Three lower bounds compared for a quadratic-plus-cubic potential on the line

(a) A particle on the line has H = −d²/dx² + V with V = |x|³/2 + x²/2 (ħ²/2m = 1). E₀ is its lowest energy among odd states. Bound E₀ by a solvable potential, by a factorization and by Temple's inequality.
(b) As in (a), with V = 2|x|³ + x²/2.

Bounds are rounded outwards (lower ones down, upper ones up), and energy variances are rounded up. Gaps, percentages and ratios of misses come from the rounded numbers as printed.

(a) Writing ψ = xf(|x|) makes f a radial function in 3 dimensions, with ∇²f = f″ + 2f′/x and weight x². Below, x stands for |x|.

The harmonic potential V₀ = 36x²/25 has levels eₙ = (6/5)(4n + 3). Since
  V − V₀ + 1/2 = x³/2 − 47x²/50 + 1/2 = (x − 5/4)²(x/2 + 247/800) + (1/800)(x − 15/4)² ≥ 0
min–max gives E₀ ≥ 18/5 − 1/2 = 31/10.

For real W(x), integrating ‖f′ + Wf‖² by parts gives H = A†A + U, with A = d/dx + W and U = V + div W − W², where div W = W′ + 2W/x (it is enough to treat f that vanish near x = 0). As A†A ≥ 0, E₀ ≥ inf U, and a number lies under U if the difference can be written with no negative term. With W = kx + b + a/x, U = x³/2 + (1/2 − k²)x² − 2bkx − 2ak − b² + 3k + (2b − 2ab)/x + (a − a²)/x², and inf U is largest near a = 0.0648, b = −0.203 and k = 1.31. For W = 4x/3 − 1/4 + 1/(10x),
  div W = 4 − 1/(2x) + 1/(10x²) and W² = 16x²/9 − 2x/3 + 79/240 − 1/(20x) + 1/(100x²)
  U = x³/2 − 23x²/18 + 2x/3 + 881/240 − 9/(20x) + 9/(100x²)
  x²(U − 19/6) = x⁵/2 − 23x⁴/18 + 2x³/3 + 121x²/240 − 9x/20 + 9/100 = (x − 2/5)²[(x − 5/4)²(x/2 + 491/1440) + (1/32)(x − 71/100)² + 41/11250] + 23x/2250 + 31/18750 ≥ 0
so E₀ ≥ 19/6 > 3.16.

Let E₁ be the next level in this sector. The harmonic potential V₀ = 16x²/9 has levels eₙ = (4/3)(4n + 3). Since
  V − V₀ + 5/4 = x³/2 − 23x²/18 + 5/4 = (x − 5/3)²(x/2 + 1/4) + (5/36)(x − 2)² ≥ 0
min–max gives E₁ ≥ 28/3 − 5/4 = 97/12 > 8. If E₁ ≥ ρ, then (H − E₀)(H − ρ) ≥ 0, so a state of mean energy η < ρ and variance σ² gives Temple's bounds η − σ²/(ρ − η) ≤ E₀ ≤ η.

For f = (1 + 2x)φ with φ = e^(−2x), (H − 4)f = (x⁴ + 3x³/2 + x²/2 − 16x + 8)φ. Averaging over the normalized φ², ⟨xⁿ⁺¹⟩/⟨xⁿ⟩ = (n + 3)/4, so ⟨x⟩ = 3/4, ⟨x²⟩ = 3/4, ⟨x³⟩ = 15/16, ⟨x⁴⟩ = 45/32, ⟨x⁵⟩ = 315/128, ⟨x⁶⟩ = 315/64, ⟨x⁷⟩ = 2835/256 and ⟨x⁸⟩ = 14175/512. Then
  ‖f‖² = ⟨4x² + 4x + 1⟩ = 3 + 3 + 1 = 7
  (f, (H − 4)f) = ⟨2x⁵ + 4x⁴ + 5x³/2 − 63x²/2 + 8⟩ = 315/64 + 45/8 + 75/32 − 189/8 + 8 = −175/64
  ‖(H − 4)f‖² = ⟨x⁸ + 3x⁷ + 13x⁶/4 − 61x⁵/2 − 127x⁴/4 + 8x³ + 264x² − 256x + 64⟩ = 14175/512 + 8505/256 + 4095/256 − 19215/256 − 5715/128 + 15/2 + 198 − 192 + 64 = 17765/512
so η = 4 + (−175/64)/7 = 231/64 and σ² = (17765/512)/7 − (25/64)² < 4.81. Thus E₀ ≥ 231/64 − 4.81/(8 − 231/64) > 2.51.

So 3.16 ≤ E₀ ≤ 3.61, a gap of 14% of the height above the bottom of the well. Numerically (uncertified) E₀ ≈ 3.277. On the same scale the lower bounds 3.10, 3.16 and 2.51 miss it by 5.4%, 3.6% and 23%, and the upper by 10%. Here the factorization comes 0.177/0.117 ≈ 1.5 times closer than the solvable potential.

(b) The harmonic potential V₀ = 49x²/16 has levels eₙ = (7/4)(4n + 3). Since
  V − V₀ + 5/8 = 2x³ − 41x²/16 + 5/8 = (x − 17/20)²(2x + 229/295) + (289/4720)(x − 87/85)² ≥ 0
min–max gives E₀ ≥ 21/4 − 5/8 = 37/8.

With W = kx + b + a/x, U = 2x³ + (1/2 − k²)x² − 2bkx − 2ak − b² + 3k + (2b − 2ab)/x + (a − a²)/x², and inf U is largest near a = 0.0851, b = −0.333 and k = 2.10. For W = 2x − 1/4 + 1/(16x),
  div W = 6 − 1/(2x) + 1/(16x²) and W² = 4x² − x + 5/16 − 1/(32x) + 1/(256x²)
  U = 2x³ − 7x²/2 + x + 91/16 − 15/(32x) + 15/(256x²)
  x²(U − 19/4) = 2x⁵ − 7x⁴/2 + x³ + 15x²/16 − 15x/32 + 15/256 = (x − 1/4)²[(x − 9/10)²(2x + 299/280) + (9/280)(x − 17/15)²] + x/128 + 1/512 ≥ 0
so E₀ ≥ 19/4 = 4.75.

The harmonic potential V₀ = 4x² has levels eₙ = 2(4n + 3). Since
  V − V₀ + 13/8 = 2x³ − 7x²/2 + 13/8 = (x − 7/6)²(2x + 7/6) + 1/27 ≥ 0
min–max gives E₁ ≥ 14 − 13/8 = 99/8.

For f = (1 + 4x)φ with φ = e^(−3x), (H − 5)f = (8x⁴ + 4x³ + x²/2 − 56x + 34 − 2/x)φ. Averaging over the normalized φ², ⟨xⁿ⁺¹⟩/⟨xⁿ⟩ = (n + 3)/6, so ⟨1/x²⟩ = 18, ⟨1/x⟩ = 3, ⟨x⟩ = 1/2, ⟨x²⟩ = 1/3, ⟨x³⟩ = 5/18, ⟨x⁴⟩ = 5/18, ⟨x⁵⟩ = 35/108, ⟨x⁶⟩ = 35/81, ⟨x⁷⟩ = 35/54 and ⟨x⁸⟩ = 175/162. Then
  ‖f‖² = ⟨16x² + 8x + 1⟩ = 16/3 + 4 + 1 = 31/3
  (f, (H − 5)f) = ⟨32x⁵ + 24x⁴ + 6x³ − 447x²/2 + 80x + 26 − 2/x⟩ = 280/27 + 20/3 + 5/3 − 149/2 + 40 + 26 − 6 = 227/54
  ‖(H − 5)f‖² = ⟨64x⁸ + 64x⁷ + 24x⁶ − 892x⁵ + 385x⁴/4 + 184x³ + 3154x² − 3810x + 1380 − 136/x + 4/x²⟩ = 5600/81 + 1120/27 + 280/27 − 7805/27 + 1925/72 + 460/9 + 3154/3 − 1905 + 1380 − 408 + 72 = 64861/648
so η = 5 + (227/54)/(31/3) = 3017/558 and σ² = (64861/648)/(31/3) − (227/558)² < 9.53. Thus E₀ ≥ 3017/558 − 9.53/(99/8 − 3017/558) > 4.03.

So 4.75 ≤ E₀ ≤ 5.41, a gap of 13% of the height above the bottom of the well. Numerically (uncertified) E₀ ≈ 4.955. On the same scale the lower bounds 4.62, 4.75 and 4.03 miss it by 6.8%, 4.1% and 19%, and the upper by 9.2%. Here the factorization comes 0.335/0.205 ≈ 1.6 times closer than the solvable potential.